Density-matrix bounds for BCP as B–C–P bends, (4e, 4o)

The model geometry is linear, with these bond lengths in Å: B–C 1.54; C–P 1.56. From there the angle B–C–P is set to θ = 90°, 105°, 120°, 135°, 150°, 165° and 180°. At each point H is the Coulomb Hamiltonian of 4 electrons in the 4 natural orbitals of a ¹A′ CASSCF/cc-pVDZ solution, with 11 inner orbitals (10 a′, 1 a″) kept full. This finite model is defined by its integrals in double precision, and its lower bounds say nothing about the continuum.

Orbitals at 165° (Cs labels; main atomic weights):
1 (a′): on B; B 2s 69%, B 2p 29%
2 (a″): π(C–P); C 2p 48%, P 3p 47%
3 (a″): mixed π; B 2p 48%, P 3p 35%
4 (a″): π*(B–C, C–P); B 2p 44%, C 2p 35%

E(θ) is H's lowest singlet eigenvalue, in millihartree (mEh) from −403.134 hartree. The correlation energy will mean its depth below the restricted Hartree–Fock solution of H that is reached from Φ, the closed-shell determinant of these orbitals with most weight in that state. How do the lower bounds hold up along this path, and do MP2 or coupled cluster fall below them?

Energy bounds are rounded outwards (lower ones down, upper ones up), and MP2, CCSD and CCSD(T) energies towards E. The bounds' gaps, and the percentages that follow, come from the printed numbers, and are rounded up where marked ≤.

⟨H⟩ is linear in the one- and two-electron density matrices (the moments), so its minimum under conditions that every state obeys is a lower bound, here certified in interval arithmetic. The minimizing moments are called the optimum. With annihilators a, occupations n = a†a and their total N, ⟨B†B⟩ ≥ 0 for any linear combination B of monomials aa (D), a†a† (Q) or a†a (G). For aaa (T1) or a†aa (T2), the three-electron terms cancel in ⟨B†B + BB†⟩ ≥ 0. The moments are spin-invariant, and obey the sum rules ⟨X(N − 4)⟩ = ⟨XS_z⟩ = 0 for X = 1 or a†a.

Full CI gives the trial state Ψ (¹A′), which is numerically exact, so the gaps below are the lower bounds' own slack.
θ | natural occupations | weight of Φ | correlation energy | E ≤
90° | 1.93 1.92 0.09 0.06 | 0.92 | 40.6 | −2.171
105° | 1.92 1.91 0.10 0.07 | 0.92 | 43.4 | −20.260
120° | 1.91 1.91 0.11 0.07 | 0.91 | 44.9 | −31.385
135° | 1.91 1.91 0.11 0.07 | 0.91 | 45.9 | −38.959
150° | 1.91 1.90 0.12 0.07 | 0.91 | 46.6 | −44.235
165° | 1.91 1.90 0.12 0.07 | 0.91 | 47.0 | −47.472
180° | 1.91 1.90 0.12 0.07 | 0.91 | 47.1 | −48.575

Lower bounds, with each gap as a share of the correlation energy:
θ | DQ | DQG | DQG+T1 | DQG+T1+T2
90° | −7.87 (14%) | −3.069 (2.2%) | −2.185 (0.034%) | −2.172 (≤ 0.0025%)
105° | −25.51 (12%) | −20.896 (1.5%) | −20.278 (0.041%) | −20.261 (≤ 0.0024%)
120° | −42.26 (24%) | −31.911 (1.2%) | −31.406 (0.047%) | −31.386 (≤ 0.0023%)
135° | −59.7 (45%) | −39.434 (1.0%) | −38.980 (0.046%) | −38.960 (≤ 0.0022%)
150° | −73.6 (63%) | −44.688 (0.97%) | −44.256 (0.045%) | −44.236 (≤ 0.0022%)
165° | −82.5 (75%) | −47.913 (0.94%) | −47.492 (0.043%) | −47.473 (≤ 0.0022%)
180° | −85.6 (79%) | −49.014 (0.93%) | −48.596 (0.045%) | −48.576 (≤ 0.0022%)
mean seconds | 0.01 | 0.01 | 0.02 | 0.05

Next is the DQG optimum, uncertified. An eigenvalue is the least value of a condition's mean square over B with coefficients of norm 1 (– if above −10⁻⁵).
θ | DQG gap | largest difference from Ψ's occupations | T1 eigenvalue | T2 eigenvalue | gap closed by T1
90° | 0.898 | 0.0064 | −0.0056 | −0.018 | 98%
105° | 0.636 | 0.0040 | −0.0037 | −0.0088 | 97%
120° | 0.526 | 0.0029 | −0.0029 | −0.0053 | 96%
135° | 0.475 | 0.0025 | −0.0026 | −0.0042 | 96%
150° | 0.453 | 0.0023 | −0.0025 | −0.0038 | 95%
165° | 0.441 | 0.0022 | −0.0024 | −0.0037 | 95%
180° | 0.439 | 0.0022 | −0.0024 | −0.0036 | 95%

At 90°, where the DQG gap is largest in mEh, Ψ has the leading weights |2200⟩ 0.925, |2020⟩ 0.018, |2011⟩ 0.017 (digits are occupations of that point's natural orbitals, in order). The DQG optimum violates T2, for example on orbitals 2 [on B], 3 [mixed π] and 4 [π*(B–C, C–P)]. Take B₁ = a†₂↑a₄↑a₃↑ and B₂ = a†₄↓a₄↑a₂↓ (braces are anticommutators).
rounded mean of | Ψ | DQG
{B₁†, B₁} = (1−n₂↑)n₃↑n₄↑ + n₂↑(1−n₃↑)(1−n₄↑) = n₂↑ − n₂↑n₃↑ − n₂↑n₄↑ + n₃↑n₄↑ | 0.9264 | 0.9544
{B₂†, B₂} = n₂↓n₄↑(1−n₄↓) + (1−n₂↓)(1−n₄↑)n₄↓ | 0.0159 | 0.0073
{B₁†, B₂} = [n₄↑ + (1−n₄↑)]a†₃↑a†₄↓a₂↓a₂↑ = a†₃↑a†₄↓a₂↓a₂↑ | −0.0912 | −0.0949
In the last column the cross term's size exceeds the Cauchy–Schwarz limit √(0.9544×0.0073) = 0.0835. For B = B₁ + 8B₂, ⟨B†B + BB†⟩ = 0.9544 + 64×0.0073 − 16×0.0949 = −0.0968, against 0.4848 in Ψ. Alone, this 2×2 block gives E ≥ −3.040, closing 3.2% of the gap.

That optimum also violates T1, for example on orbitals 1 [π(C–P)], 2 [on B], 3 [mixed π] and 4 [π*(B–C, C–P)]. Take B₁ = a₂↓a₂↑a₁↑ and B₂ = a₄↓a₃↑a₁↑.
rounded mean of | Ψ | DQG
{B₁†, B₁} = n₁↑n₂↑n₂↓ + (1−n₁↑)(1−n₂↑)(1−n₂↓) = 1 − n₁↑ − n₂↑ − n₂↓ + n₁↑n₂↑ + n₁↑n₂↓ + n₂↑n₂↓ | 0.9264 | 0.9530
{B₂†, B₂} = n₁↑n₃↑n₄↓ + (1−n₁↑)(1−n₃↑)(1−n₄↓) | 0.0159 | 0.0074
{B₁†, B₂} = [n₁↑ + (1−n₁↑)]a†₂↑a†₂↓a₄↓a₃↑ = a†₂↑a†₂↓a₄↓a₃↑ | −0.0912 | −0.0949
In the last column the cross term's size exceeds the Cauchy–Schwarz limit √(0.9530×0.0074) = 0.0840. For B = B₁ + 8B₂, ⟨B†B + BB†⟩ = 0.9530 + 64×0.0074 − 16×0.0949 = −0.0918, against 0.4848 in Ψ. Alone, this 2×2 block gives E ≥ −3.047, closing 2.4% of the gap.

At 165°, Ψ has the leading weights |2200⟩ 0.908, |2020⟩ 0.022, |0211⟩ 0.022. The DQG optimum violates T2, for example on orbitals 1 [on B], 3 [mixed π] and 4 [π*(B–C, C–P)]. Take B₁ = a†₁↑a₄↑a₃↑, B₂ = a†₄↓a₃↑a₁↓ and B₃ = a†₄↓a₄↑a₁↓.
rounded mean of | Ψ | DQG
{B₁†, B₁} = (1−n₁↑)n₃↑n₄↑ + n₁↑(1−n₃↑)(1−n₄↑) = n₁↑ − n₁↑n₃↑ − n₁↑n₄↑ + n₃↑n₄↑ | 0.9097 | 0.9178
{B₂†, B₂} = n₁↓n₃↑(1−n₄↓) + (1−n₁↓)(1−n₃↑)n₄↓ | 0.0298 | 0.0300
{B₃†, B₃} = n₁↓n₄↑(1−n₄↓) + (1−n₁↓)(1−n₄↑)n₄↓ | 0.0201 | 0.0149
{B₁†, B₂} = −[n₃↑ + (1−n₃↑)]a†₄↑a†₄↓a₁↓a₁↑ = −a†₄↑a†₄↓a₁↓a₁↑ | 0.0904 | 0.0973
{B₁†, B₃} = [n₄↑ + (1−n₄↑)]a†₃↑a†₄↓a₁↓a₁↑ = a†₃↑a†₄↓a₁↓a₁↑ | −0.1031 | −0.1011
{B₂†, B₃} = [n₁↓(1−n₄↓) − (1−n₁↓)n₄↓]a†₃↑a₄↑ = (n₁↓ − n₄↓)a†₃↑a₄↑ | −0.0234 | −0.0211
For B = B₁ + 6B₂ + 12B₃, the last column gives ⟨B†B + BB†⟩ = 0.9178 + 36×0.0300 + 144×0.0149 + 12×0.0973 − 24×0.1011 − 144×0.0211 = −0.1538, against 0.1177 in Ψ. Alone, this 3×3 block gives E ≥ −47.803, closing 25% of the gap.

That optimum also violates T1, for example on orbitals 1 [on B], 2 [π(C–P)] and 4 [π*(B–C, C–P)]. For B = a₄↓a₂↑a₁↑, {B†, B} = n₁↑n₂↑n₄↓ + (1−n₁↑)(1−n₂↑)(1−n₄↓) = 1 − n₁↑ − n₂↑ − n₄↓ + n₁↑n₂↑ + n₁↑n₄↓ + n₂↑n₄↓ has the rounded mean 0.0000 in Ψ, but −0.0006 in that optimum. Alone, this inequality gives E ≥ −47.866, closing 11% of the gap.

At 180°, Ψ has the leading weights |2200⟩ 0.907, |2020⟩ 0.022, |0211⟩ 0.022. The DQG optimum violates T2, for example on orbitals 1 [on B], 3 [mixed π] and 4 [π*(B–C, C–P)]. Take B₁ = a†₁↑a₄↑a₃↑, B₂ = a†₄↓a₃↑a₁↓ and B₃ = a†₄↓a₄↑a₁↓.
rounded mean of | Ψ | DQG
{B₁†, B₁} = (1−n₁↑)n₃↑n₄↑ + n₁↑(1−n₃↑)(1−n₄↑) = n₁↑ − n₁↑n₃↑ − n₁↑n₄↑ + n₃↑n₄↑ | 0.9093 | 0.9173
{B₂†, B₂} = n₁↓n₃↑(1−n₄↓) + (1−n₁↓)(1−n₃↑)n₄↓ | 0.0298 | 0.0301
{B₃†, B₃} = n₁↓n₄↑(1−n₄↓) + (1−n₁↓)(1−n₄↑)n₄↓ | 0.0202 | 0.0150
{B₁†, B₂} = −[n₃↑ + (1−n₃↑)]a†₄↑a†₄↓a₁↓a₁↑ = −a†₄↑a†₄↓a₁↓a₁↑ | 0.0904 | 0.0972
{B₁†, B₃} = [n₄↑ + (1−n₄↑)]a†₃↑a†₄↓a₁↓a₁↑ = a†₃↑a†₄↓a₁↓a₁↑ | 0.1033 | 0.1013
{B₂†, B₃} = [n₁↓(1−n₄↓) − (1−n₁↓)n₄↓]a†₃↑a₄↑ = (n₁↓ − n₄↓)a†₃↑a₄↑ | 0.0235 | 0.0212
For B = B₁ + 6B₂ − 12B₃, the last column gives ⟨B†B + BB†⟩ = 0.9173 + 36×0.0301 + 144×0.0150 + 12×0.0972 − 24×0.1013 − 144×0.0212 = −0.1567, against 0.1125 in Ψ. Alone, this 3×3 block, the better of two tried, gives E ≥ −48.903, closing 25% of the gap.

MP2, CCSD (iterated from the CISD amplitudes) and CCSD(T) are floating-point values for the same H, on the restricted Hartree–Fock solution that Φ relaxes to.
θ | HOMO–LUMO gap (hartree) | MP2 | CCSD | CCSD(T)
90° | 0.43 | 19.1 | −1.97 | −2.064
105° | 0.43 | 2.7 | −20.102 | −20.183
120° | 0.43 | −7.5 | −31.252 | −31.325
135° | 0.43 | −14.4 | −38.839 | −38.907
150° | 0.43 | −19.2 | −44.122 | −44.188
165° | 0.43 | −22.2 | −47.362 | −47.427
180° | 0.43 | −23.2 | −48.466 | −48.531
All the values shown lie above the upper bounds, and so above E.

One point's lower bound and another's upper bound enclose E(90°) − E(180°), which the trial energies put at 46.404.
conditions | at least | at most | width over that
DQG | −3.069 − (−48.575) = 45.506 | −2.171 − (−49.014) = 46.843 | 2.9%
DQG+T1 | −2.185 − (−48.575) = 46.39 | −2.171 − (−48.596) = 46.425 | 0.075%
DQG+T1+T2 | −2.172 − (−48.575) = 46.403 | −2.171 − (−48.576) = 46.405 | 0.0043%
DQG proves that 180° is the lowest of these points in this orbital space, whereas DQ cannot rule out 135°, 150° or 165°.